Contact forces on a line: energy bounds for AAB, ABB and AABB with masses 1 : 2

Particles on a continuous line, at zero total momentum, have H = Σpᵢ²/2mᵢ − Σgᵢⱼ δ(xᵢ − xⱼ), with ħ = 1, masses m_A = 1 and m_B = 2, and couplings g_AA = 1, g_AB = 1 and g_BB = 3. Like particles are bosons. Bound the bottom E of the spectrum of AAB, ABB and AABB, and test its stability.

Bounds given as decimals are rounded outwards (lower ones down, upper ones up), and decimal values of ε down. Percentages come from the printed numbers.

Pairs. If the kinetic energy is shared out as Σaᵢⱼpᵢⱼ², with pᵢⱼ conjugate to xᵢ − xⱼ, each attractive pair contributes at least −g²/4a. With μ the reduced mass, the naive a = 1/[2μ(N − 1)], for N particles, drops the pairs' overall motion, and Hall and Post's a = (mᵢ + mⱼ)/(2μΣm) does not. Their optimized version also mixes spectators' momenta into each pᵢⱼ (particles are numbered alphabetically). Percentages are gaps to the best upper bound, relative to its size.
For AAB, the attractive pairs AA and AB get a = (1/2, 3/8) and E ≥ −1/2 + 2 × (−2/3) = −11/6 (50%), or a = (1/2, 9/16) and E ≥ −1/2 + 2 × (−4/9) = −25/18 (14%). With p₁₂ = (p₁ − p₂)/2 and p₁₃ = (p₁ − p₃)/2 − (1/8)p₂, the shares can be a = (0.5867, 0.5289), rounded down, and E ≥ −1.372 (12%).
For ABB, the attractive pairs AB and BB get a = (3/8, 1/4) and E ≥ 2 × (−2/3) − 9 = −31/3 (79%), or a = (9/20, 2/5) and E ≥ 2 × (−5/9) − 45/8 = −485/72 (16%). With p₁₂ = (p₁ − p₂)/2 − (2/5)p₃ and p₂₃ = (p₂ − p₃)/2, the shares can be a = (0.34626, 0.49307), rounded down, and E ≥ −6.008 (3.8%).
For AABB, the attractive pairs AA, AB and BB get a = (1/3, 1/4, 1/6) and E ≥ −3/4 + 4 × (−1) − 27/2 = −73/4 (129%), or a = (1/3, 3/8, 1/3) and E ≥ −3/4 + 4 × (−2/3) − 27/4 = −61/6 (27%). With p₁₂ = (p₁ − p₂)/2, p₁₃ = (p₁ − p₃)/2 − (5/21)p₂ − (5/14)p₄ and p₃₄ = (p₃ − p₄)/2, the shares can be a = (0.34744, 0.29945, 0.47555), rounded down, and E ≥ −8.791 (10%).

Orderings. Cut space into the orderings of the particles, and split each contact's g into shares y and y′ for the two orderings that meet there. In one ordering, give the particles numbers u that step up by y from left to right. Completing the squares |∂ᵢΨ + 2mᵢuᵢΨ|², with Σmu shifted to 0, absorbs those shares and leaves the energy ε = −2[Σmu² − (Σmu)²/Σm], so E ≥ min ε. One choice is y = g/2. Another is Barta's, 2mᵢuᵢ = −∂ᵢ ln ψ for ψ = exp(−Σκᵢⱼ|xᵢ − xⱼ|) with κ = μg, and then ε is ψ's local energy. Mirror images are counted together.
For AAB, κ = 1/2 (AA) and 2/3 (AB).
ordering | ε for y = g/2 | 2mu from ψ | its ε
AAB | −11/8 | −7/6, −1/6, 4/3 | −41/36
ABA | −1 | −7/6, 0, 7/6 | −49/36
Halving is limited by AAB, where u = (0, 1/2, 1) and E ≥ −2[9/4 − (5/2)²/4] = −11/8 (13%). Barta's choice is limited by ABA, and gives E ≥ −49/36 (11%).
For ABB, κ = 2/3 (AB) and 3 (BB).
ordering | ε for y = g/2 | 2mu from ψ | its ε
ABB | −7 | −4/3, −7/3, 11/3 | −101/18
BAB | −2 | −11/3, 0, 11/3 | −121/18
Halving is limited by ABB, where u = (0, 1/2, 2) and E ≥ −2[17/2 − 5²/5] = −7 (21%). Barta's choice is limited by BAB, and gives E ≥ −121/18 (16%).
For AABB, κ = 1/2 (AA), 2/3 (AB) and 3 (BB).
ordering | ε for y = g/2 | 2mu from ψ | its ε
AABB | −43/4 | −11/6, −5/6, −5/3, 13/3 | −89/12
ABAB | −11/3 | −11/6, −3, 1/2, 13/3 | −35/4
ABBA | −43/4 | −11/6, −3, 3, 11/6 | −283/36
BAAB | −19/4 | −13/3, −1/2, 1/2, 13/3 | −347/36
Halving is limited by AABB, where u = (0, 1/2, 1, 5/2) and E ≥ −2[59/4 − (15/2)²/6] = −43/4 (35%). Barta's choice is limited by BAAB, and gives E ≥ −347/36 (21%).

Best shares. Maximizing min ε, with y + y′ ≥ g at each contact, is a convex problem, whose solution is rounded here. The last column compares its multipliers with the orderings' probabilities in the best one-term trial state shown below, each rounded so that they add up to 1. For AAB:
ordering | y | ε | probability
AAB | 0.5, 0.447 | −1.222 | 0.613 / 0.636
ABA | 0.553, 0.553 | −1.224 | 0.387 / 0.364
So E ≥ −1.224, and with six decimals in y, E ≥ −1.2223 (0.11%, 0.05 s).
For ABB:
ordering | y | ε | probability
ABB | 0.149, 1.5 | −5.794 | 0.826 / 0.841
BAB | 0.851, 0.851 | −5.794 | 0.174 / 0.159
So E ≥ −5.794, and with six decimals in y, E ≥ −5.7933 (0.088%, <0.01 s).
For AABB:
ordering | y | ε | probability
AABB | 0.5, 0.103, 1.5 | −7.995 | 0.399 / 0.422
ABAB | 0.266, 0.897, 0.815 | −7.994 | 0.256 / 0.246
ABBA | 0.185, 1.5, 0.185 | −7.997 | 0.284 / 0.278
BAAB | 0.734, 0.5, 0.734 | −7.997 | 0.061 / 0.054
So E ≥ −7.997, and with six decimals in y, E ≥ −7.9950 (0.12%, 0.02 s).

Upper bounds. The state exp(−Σ c × gap between neighbours) is continuous if each rate c depends only on the two groups that the gap separates, and an ordering then has weight Π1/c, as does its mirror image.
For AAB, ψ has c = 7/6 (A|AB) and 4/3 (B|AA), and the weighted mean of its ε gives E ≤ −1.219. A sum of six such terms gives −1.2209 (0.06 s).
For ABB, ψ has c = 4/3 (A|BB) and 11/3 (B|AB), and the weighted mean of its ε gives E ≤ −451/78. Rates (1.4, 3.7) give −5.7854, and a sum of six such terms gives −5.7882 (0.3 s).
For AABB, ψ has c = 11/6 (A|ABB), 13/3 (B|AAB), 8/3 (AA|BB) and 29/6 (AB|AB), and the weighted mean of its ε gives E ≤ −7.970. Rates (1.9, 4.3, 2.8, 4.8) give −7.9801, and a sum of six such terms gives −7.9855 (0.8 s).

Result. The same method bounds the fragments, whose energies are the break-up thresholds. For AAB, −1.2223 ≤ E ≤ −1.2209. The thresholds obey E(AB) ≥ −1/3 and E(AA) ≥ −1/4, so AAB is stable by at least 0.88. For ABB, −5.7933 ≤ E ≤ −5.7882. The thresholds obey E(BB) ≥ −9/2 and E(AB) ≥ −1/3, so ABB is stable by at least 1.2. For AABB, −7.9950 ≤ E ≤ −7.9855. The thresholds obey E(ABB) ≥ −5.7933, E(BB) + E(AA) ≥ −4.7500, E(AAB) ≥ −1.2223 and E(AB) + E(AB) ≥ −0.6667, so AABB is stable by at least 2.1.